Two-electron density-matrix bounds for the ozone radical cation (O₃⁺) with O–O at 2.4 Å, (11e, 9o)

The model geometry is C2v, with these bond lengths in Å: O1–O2, O2–O3 1.19. Angle: O1–O2–O3 136°. From there O1–O2 and O2–O3 are set to 2.4 Å, the pieces moving rigidly. H is the Coulomb Hamiltonian of 11 electrons in the 9 natural orbitals of a ²B₁ CASSCF/cc-pVDZ solution, with 6 inner orbitals (4 a₁, 2 b₂) kept full. This finite model is defined by its integrals in double precision, and its lower bounds say nothing about the continuum.

Orbitals (C2v labels; main atomic weights):
1 (b₂): σ(O–O); O1/O3 2p 92%
2 (a₁): nonbonding; O1/O3 2p 95%
3 (b₁): π(O–O); O2 2p 50%, O1/O3 2p 49%
4 (a₁): in-plane π(O–O); O2 2p 50%, O1/O3 2p 49%
5 (b₂): in-plane π(O–O); O2 2p 51%, O1/O3 2p 48%
6 (a₂): nonbonding π; O1/O3 2p 100%
7 (b₂): in-plane π*(O–O); O1/O3 2p 57%, O2 2p 41%
8 (a₁): in-plane π*(O–O); O1/O3 2p 52%, O2 2p 47%
9 (b₁): π*(O–O); O1/O3 2p 51%, O2 2p 48%

The determinant Φ with occupations |222220001⟩ and unpaired spins up lies at −222.8718 hartree. E is H's lowest doublet eigenvalue, in millihartree (mEh) from there, and −E will be called the correlation energy. How closely does each positivity condition bound E, and what does it forbid?

Energy bounds are rounded outwards (lower ones down, upper ones up). The gaps and percentages that follow come from the printed numbers, and are rounded down where marked ≥.

⟨H⟩ is linear in the one- and two-electron density matrices (the moments), so its minimum under conditions that every state obeys is a lower bound, here certified in interval arithmetic. The minimizing moments are called the optimum. With annihilators a, occupations n = a†a and their total N, ⟨B†B⟩ ≥ 0 for any linear combination B of monomials aa (D), a†a† (Q) or a†a (G). For aaa (T1) or a†aa (T2), the three-electron terms cancel in ⟨B†B + BB†⟩ ≥ 0. With S_z = S = 1/2, the sum rules are ⟨X(N↑ − 6)⟩ = ⟨X(N↓ − 5)⟩ = ⟨XS₊⟩ = 0 for X = 1 or a†a. They fix 15 ↑↑, 30 ↑↓ and 10 ↓↓ electron pairs, and 3, 12 and 6 hole pairs. The 1,271 distinct moments fill blocks of these sizes.
operators | A₁ | A₂ | B₁ | B₂
D, Q, ΔS_z = 0 | 23 | 18 | 18 | 22
D, Q, ΔS_z = ±1 | 7 | 9 | 9 | 11
G, ΔS_z = 0 | 46 | 36 | 36 | 44
G, ΔS_z = ±1 | 23 | 18 | 18 | 22
T1, ΔS_z = ±1/2 | 81 | 83 | 79 | 81
T1, ΔS_z = ±3/2 | 19 | 25 | 21 | 19
T2, ΔS_z = ±1/2 | 270 | 258 | 255 | 270
T2, ΔS_z = ±3/2 | 81 | 83 | 79 | 81

H couples Φ by V = 154 mEh to a function with occupations |222211010⟩ that lies Δ = 11 above it, so those two alone reach about Δ/2 − √(V² + Δ²/4) = −149. Full CI (1,500 ²B₁ functions) gives a state Ψ with the leading weights |222211010⟩ 0.027, |221211011⟩ 0.025, |222111200⟩ 0.025, |222011210⟩ 0.024, |222111020⟩ 0.024, |222121100⟩ 0.023 and occupations 1.999, 1.997, 1.043, 1.040, 1.022, 1.000, 0.981, 0.962, 0.957. With such a weight, Φ may lie well above the Hartree–Fock determinant, which would make relative gaps look smaller. Another doublet lies only about 2.2 mEh higher, so an optimum may resemble a mixture of states more than Ψ. Ψ proves E ≤ −1072.8 and is numerically exact, so a lower bound's gap to that is its own slack. Among cheaper upper bounds, CISD (104 functions) gives −615, CISDT (444 functions) gives −880 and CISDTQ (997 functions) gives −1012, with excitations counted by orbital occupations.

In the ladder, Pauli caps each spin orbital at one electron. An eigenvalue is the least value of a condition's mean square over B with coefficients of norm 1, and the last column has those below −10⁻⁵ of the next two conditions, at each optimum.
conditions | E ≥ | gap | gap over −E | seconds | eigenvalues
D | −11585 | 10512.2 | 980% | 1.4 | Q −4.5, G −25
D+Pauli | −11327 | 10254.2 | 956% | 1.3 | Q −1.0, G −8.6
DQ | −3814 | 2741.2 | 256% | 1.4 | G −2.1, T1 −0.50
DG | −1269.2 | 196.4 | 18% | 1.8 | Q −0.28, T1 −0.25
DQG | −1128.2 | 55.4 | 5.2% | 2.0 | T1 −0.12, T2 −0.19
DQG+T1 | −1126.1 | 53.3 | 5.0% | 4.4 | T2 −0.091
DQG+T2 | −1116.9 | 44.1 | 4.1% | 25 | T1 −0.0059
DQG+T1+T2 | −1116.6 | 43.8 | 4.1% | 29 | –

D alone lets orbital 2 [nonbonding] hold 5.19 electrons, and Pauli closes 2.5% of the D gap.

The D+Pauli optimum violates Q, for example on orbital 6 [nonbonding π]. For B = a†₆↑a†₆↓, B†B = (1−n₆↑)(1−n₆↓) = 1 − n₆↑ − n₆↓ + n₆↑n₆↓ has the mean 0.251 in Ψ, but −0.994 in that optimum. In all, Q closes 73% of the D+Pauli gap. Imposing this inequality alone gains next to nothing.

The DQ optimum violates G, for example on orbitals 3 [π(O–O)], 4, 5 [in-plane π(O–O)] and 6 [nonbonding π]. Take B₁ = a†₄↓a₆↓ and B₂ = a†₅↓a₃↓.
rounded mean of | Ψ | DQ
B₁†B₁ = (1−n₄↓)n₆↓ = n₆↓ − n₄↓n₆↓ | 0.364 | 0.142
B₂†B₂ = n₃↓(1−n₅↓) = n₃↓ − n₃↓n₅↓ | 0.284 | −0.006
B₁†B₂ = a†₆↓a₄↓a†₅↓a₃↓ = a†₅↓a†₆↓a₄↓a₃↓ | 0.025 | 0.331
The last column's −0.006 for B₂ is already impossible, and the cross term makes it worse. For B = B₁ − B₂, ⟨B†B⟩ = 0.142 − 0.006 − 2×0.331 = −0.526, against 0.598 in Ψ. In all, G closes 98% of the DQ gap. Imposing this 2×2 block alone gains next to nothing. All of G on these 4 orbitals gains next to nothing.

The DG optimum violates Q, for example on orbitals 1 [σ(O–O)] and 2 [nonbonding]. Take B₁ = a†₁↓a†₂↑ and B₂ = a†₁↑a†₂↓.
rounded mean of | Ψ | DG
B₁†B₁ = (1−n₁↓)(1−n₂↑) = 1 − n₁↓ − n₂↑ + n₁↓n₂↑ | 0.000 | 0.002
B₂†B₂ = (1−n₁↑)(1−n₂↓) = 1 − n₁↑ − n₂↓ + n₁↑n₂↓ | 0.000 | −0.011
B₁†B₂ = a₂↑a₁↓a†₁↑a†₂↓ = a†₁↑a†₂↓a₂↑a₁↓ | 0.000 | 0.102
The last column's −0.011 for B₂ is already impossible, and the cross term makes it worse. For B = B₁ − B₂, ⟨B†B⟩ = 0.002 − 0.011 − 2×0.102 = −0.213, against 0.000 in Ψ. In all, Q closes 72% of the DG gap. Imposing this 2×2 block alone gains next to nothing. All of Q on these 2 orbitals gives E ≥ −1262.5, or 4.8% of the gain from Q.

The DQG optimum violates T1, for example on orbitals 3 [π(O–O)], 6 [nonbonding π] and 9 [π*(O–O)]. Take B₁ = a₆↓a₆↑a₃↓ and B₂ = a₉↓a₉↑a₃↓ (braces are anticommutators).
rounded mean of | Ψ | DQG
{B₁†, B₁} = n₃↓n₆↑n₆↓ + (1−n₃↓)(1−n₆↑)(1−n₆↓) = 1 − n₃↓ − n₆↑ − n₆↓ + n₃↓n₆↑ + n₃↓n₆↓ + n₆↑n₆↓ | 0.121 | 0.223
{B₂†, B₂} = n₃↓n₉↑n₉↓ + (1−n₃↓)(1−n₉↑)(1−n₉↓) | 0.127 | 0.051
{B₁†, B₂} = [n₃↓ + (1−n₃↓)]a†₆↑a†₆↓a₉↓a₉↑ = a†₆↑a†₆↓a₉↓a₉↑ | −0.124 | −0.145
For B = B₁ + 2B₂, the last column gives ⟨B†B + BB†⟩ = 0.223 + 4×0.051 − 4×0.145 = −0.153, against 0.133 in Ψ. In all, T1 closes 3.8% of the DQG gap. Imposing this 2×2 block alone gains next to nothing. All of T1 on these 3 orbitals gains next to nothing.

The DQG optimum violates T2, for example on orbitals 3 [π(O–O)], 6 [nonbonding π], 8 [in-plane π*(O–O)] and 9 [π*(O–O)]. Take B₁ = a†₉↓a₈↑a₆↑ and B₂ = a†₃↓a₈↑a₆↑.
rounded mean of | Ψ | DQG
{B₁†, B₁} = n₆↑n₈↑(1−n₉↓) + (1−n₆↑)(1−n₈↑)n₉↓ = n₉↓ + n₆↑n₈↑ − n₆↑n₉↓ − n₈↑n₉↓ | 0.246 | 0.223
{B₂†, B₂} = (1−n₃↓)n₆↑n₈↑ + n₃↓(1−n₆↑)(1−n₈↑) | 0.250 | −0.011
{B₁†, B₂} = −[n₆↑n₈↑ − (1−n₆↑)(1−n₈↑)]a†₃↓a₉↓ = (1 − n₆↑ − n₈↑)a†₃↓a₉↓ | 0.101 | 0.089
The last column's −0.011 for B₂ is already impossible, and the cross term makes it worse. For B = B₁ − 2B₂, ⟨B†B + BB†⟩ = 0.223 − 4×0.011 − 4×0.089 = −0.177, against 0.842 in Ψ. In all, T2 closes 20% of the DQG gap. Imposing this 2×2 block alone gains next to nothing. All of T2 on these 4 orbitals gains next to nothing.

T2 closes 18% of the DQG+T1 gap. Its eigenvalue −0.091 at that optimum belongs to B = 0.36 a†₆↑a₉↑a₃↓ + 0.22 a†₂↓a₃↓a₁↓ + 0.20 a†₃↑a₆↑a₃↓ − 0.18 a†₅↑a₉↑a₄↓ + 0.17 a†₃↑a₉↑a₆↓ + …

The optima's moments, here and above, are uncertified. In this selection, n with no arrow counts both spins, and S is an orbital's spin.
rounded mean of | Ψ | DQG+T1+T2 | DQG+T1 | DQG | DQ
n₁ | 1.999 | 1.711 | 1.694 | 1.720 | 1.500
n₂ | 1.997 | 1.707 | 1.714 | 1.737 | 1.338
n₃ | 1.043 | 1.213 | 1.282 | 1.291 | 1.390
n₄ | 1.040 | 1.188 | 1.229 | 1.228 | 1.249
n₅ | 1.022 | 1.093 | 1.111 | 1.107 | 1.189
n₆ | 1.000 | 1.063 | 1.075 | 1.068 | 1.017
n₇ | 0.981 | 1.006 | 0.983 | 0.969 | 1.108
n₈ | 0.962 | 1.012 | 0.957 | 0.944 | 1.102
n₉ | 0.957 | 1.009 | 0.956 | 0.936 | 1.107
a†₉↑a†₉↓a₃↓a₃↑ | −0.167 | −0.142 | −0.181 | −0.143 | 0.021
a†₈↑a†₈↓a₄↓a₄↑ | −0.166 | −0.140 | −0.178 | −0.134 | −0.053
a†₇↑a†₇↓a₅↓a₅↑ | −0.162 | −0.124 | −0.142 | −0.159 | −0.056
S₅·S₆ | −0.111 | −0.069 | −0.055 | −0.014 | 0.133
S₄·S₆ | −0.105 | −0.059 | −0.031 | −0.093 | −0.054

So −1116.6 ≤ E ≤ −1072.8. CISD provably holds at least 615/1128.2 ≥ 54.5% of the correlation energy by DQG, and 615/1116.6 ≥ 55.0% by DQG+T1+T2.